Ground-state bootstrap of a star of quartic oscillators

On the whole of ℝ⁴, with ħ = 1, H = 0.5p_x² + 0.5p_y² + 0.5p_z² + 0.25p_w² + V and
  V = 0.5(x² + y² + z² + w²) + 0.25(x⁴ + y⁴ + z⁴ + w⁴) + 2xy − 0.25(xw + xz).
Bound the ground energy E₀ on both sides.

Bounds, including derived ones, are rounded outwards (lower ones down, upper ones up). Widths and growth factors come from the printed numbers, and keep two significant digits.

Expanded, V = 0.25x⁴ + 0.25y⁴ + 0.25z⁴ + 0.25w⁴ + 0.5x² + 2xy − 0.25xz − 0.25xw + 0.5y² + 0.5z² + 0.5w². The ground state is invariant under (x, y, z, w) → (−x, −y, −z, −w). The partial derivatives of V are
  V_x = x³ + x + 2y − 0.25z − 0.25w
  V_y = y³ + 2x + y
  V_z = z³ − 0.25x + z
  V_w = w³ − 0.25x + w
Stationarity, ⟨[H, O]⟩ = 0, gives
  O = xp_x: ⟨p_x²⟩ = ⟨x⁴⟩ + ⟨x²⟩ + 2⟨xy⟩ − 0.25⟨xz⟩ − 0.25⟨xw⟩
  O = yp_y: ⟨p_y²⟩ = ⟨y⁴⟩ + 2⟨xy⟩ + ⟨y²⟩
  O = zp_z: ⟨p_z²⟩ = ⟨z⁴⟩ − 0.25⟨xz⟩ + ⟨z²⟩
  O = wp_w: ⟨p_w²⟩ = 2⟨w⁴⟩ − 0.5⟨xw⟩ + 2⟨w²⟩
  O = xp_y − yp_x: −⟨x³y⟩ + ⟨xy³⟩ + 2⟨x²⟩ − 2⟨y²⟩ + 0.25⟨yz⟩ + 0.25⟨yw⟩ = 0
  O = xp_z − zp_x: −⟨x³z⟩ + ⟨xz³⟩ − 0.25⟨x²⟩ − 2⟨yz⟩ + 0.25⟨z²⟩ + 0.25⟨zw⟩ = 0
So E₀ = ⟨ε⟩, with ε = 0.75x⁴ + 0.75y⁴ + 0.75z⁴ + 0.75w⁴ + x² + 4xy − 0.5xz − 0.5xw + y² + z² + w².

Every state has ⟨O†O⟩ ≥ 0, and the ground state also has ⟨O†[H, O]⟩ ≥ 0, as O cannot lower its energy. For O = ∂_x + W, with a polynomial W, these are ⟨P⟩ ≥ 0 and ⟨N⟩ ≥ 0, where
  P = xV_x + W² − W_x, N = ½V_xx − 2WV_x + 0.5W_x² + 0.5W_y² + 0.5W_z² + 0.25W_w², and likewise in the other variables, with their own ⟨p²⟩ from above as the first term of P.

From below:
  O = ∂_x + 1.1x + 0.9y − 0.1z − 0.2w: P₁ = x⁴ + 2.21x² + 3.98xy − 0.47xz − 0.69xw + 0.81y² − 0.18yz − 0.36yw + 0.01z² + 0.04zw + 0.04w² − 1.1
  O = ∂_y + 0.9x + 1.1y + 0.1w: P₂ = y⁴ + 0.81x² + 3.98xy + 0.18xw + 2.21y² + 0.22yw + 0.01w² − 1.1
  O = ∂_z − 0.1x + 1.2z: P₃ = z⁴ + 0.01x² − 0.49xz + 2.44z² − 1.2
  O = ∂_w − 0.2x + 0.1y + 1.6w: P₄ = 2w⁴ + 0.04x² − 0.04xy − 1.14xw + 0.01y² + 0.32yw + 4.56w² − 1.6
  ε − 0.5P₁ − 0.5P₂ − 0.5P₃ − 0.25P₄ = 0.25x⁴ + 0.25y⁴ + 0.25z⁴ + 0.25w⁴ − 0.525x² + 0.03xy − 0.02xz + 0.04xw − 0.5125y² + 0.09yz − 0.01yw − 0.225z² − 0.02zw − 0.165w² + 2.1
This is 1.33 plus a sum of squares, whose exact Gram matrix has size 11.
Hence E₀ ≥ 1.33.

From above:
  O = ∂_x + 2.1x + 0.3y: N₅ = −4.2x⁴ − 0.6x³y − 2.7x² − 9xy + 1.05xz + 1.05xw − 1.2y² + 0.15yz + 0.15yw + 2.75
  O = ∂_y + 0.3x + 2.1y: N₆ = −0.6xy³ − 4.2y⁴ − 1.2x² − 9xy − 2.7y² + 2.75
  O = ∂_z + 1.6z: N₇ = −3.2z⁴ + 0.8xz − 1.7z² + 1.78
  O = ∂_w + 2.1w: N₈ = −4.2w⁴ + 1.05xw − 2.7w² + 1.6025
  −ε − 0.22N₅ − 0.22N₆ − 0.37N₇ − 0.28N₈ = 0.174x⁴ + 0.132x³y + 0.132xy³ + 0.174y⁴ + 0.434z⁴ + 0.426w⁴ − 0.142x² − 0.04xy − 0.027xz − 0.025xw − 0.142y² − 0.033yz − 0.033yw − 0.371z² − 0.244w² − 2.3173
This is −2.64 plus a sum of squares, whose exact Gram matrix has size 10.
Hence E₀ ≤ 2.64.

Give weight 1 to x, y, z and w and weight 2 to each momentum. Both conditions, for all O up to a total weight, and stationarity, for products of two such O, form a semidefinite program in the moments. Its least and greatest ⟨H⟩ bound E₀, and its duals are checked exactly. The width between the bounds is relative to the zero-point energy, E₀ − min V ≈ 2.60.

constraints | free moments | lower | upper | width | seconds
⟨V⟩ with position moments only | 45 | −0.5632 | none | — | 0.03
weight 2, without ⟨O†[H, O]⟩ ≥ 0 | 39 | 1.46 | none | — | 0.04
weight 2 (19 operators) | 39 | 1.46 | 2.53 | 0.41 | 0.06
weight 3 (55 operators) | 143 | 2.0266 | 2.130 | 0.040 | 2

Trial states give E₀ ≤ 2.28 (Hartree product) and E₀ ≤ 2.0342 (20 oscillator states a variable). The bootstrap's upper bound passes the first at weight 3.

With constraints left out at weight 3, each bound's distance from the opposite end of the best interval, [2.0266, 2.0342], grows by the factor in brackets:

restriction | lower | upper
momenta appear in no product | 2.021 (×1.7) | 2.40 (×3.6)
no O above weight 2 mixes variables | 2.010 (×3.2) | 2.16 (×1.3)
⟨O†O⟩ only without momenta | 0.87 (×150) | 2.42 (×3.8)
no O of weight 3 acts on y | 1.85 (×24) | 2.19 (×1.6)
no O of weight 3 acts on z | 1.955 (×10) | 2.24 (×2.1)

The same constraints bound other means. The further columns are uncertified.

mean of | certified at weight 3 | a loose optimum at weight 2, without ⟨O†[H, O]⟩ ≥ 0 | Hartree product state
x² | [0.49, 0.68] | 1.120 | 0.43
y² | [0.48, 0.67] | 1.10 | 0.42
z² | [0.352, 0.363] | 0.44 | 0.36
w² | [0.2672, 0.2758] | 0.33 | 0.27
xy | [−0.45, −0.25] | −0.86 | −0.085
zw | [0.0018, 0.0102] | 0.024 | 0.0016
yw | [−0.060, −0.022] | −0.13 | −0.012
x⁴ | [0.72, 1.05] | 1.254 | 0.49
p_x² | [0.68, 0.80] | 0.58 | 0.74

The loose optimum has ⟨x⁴⟩/⟨x²⟩² = 1.00, as if |x| took a single value, while the true ratio is in [1.5, 4.4]. The variance of x is at least 0.49, so the dipole sum rule makes its polarizability at least 4 × 0.49² ≥ 0.960. The harmonic approximation min V + ½Σω, with min V ≈ −0.563 and ω ≈ 0.76, 1.07, 1.49, 2.49, gives 2.342, which is provably too high.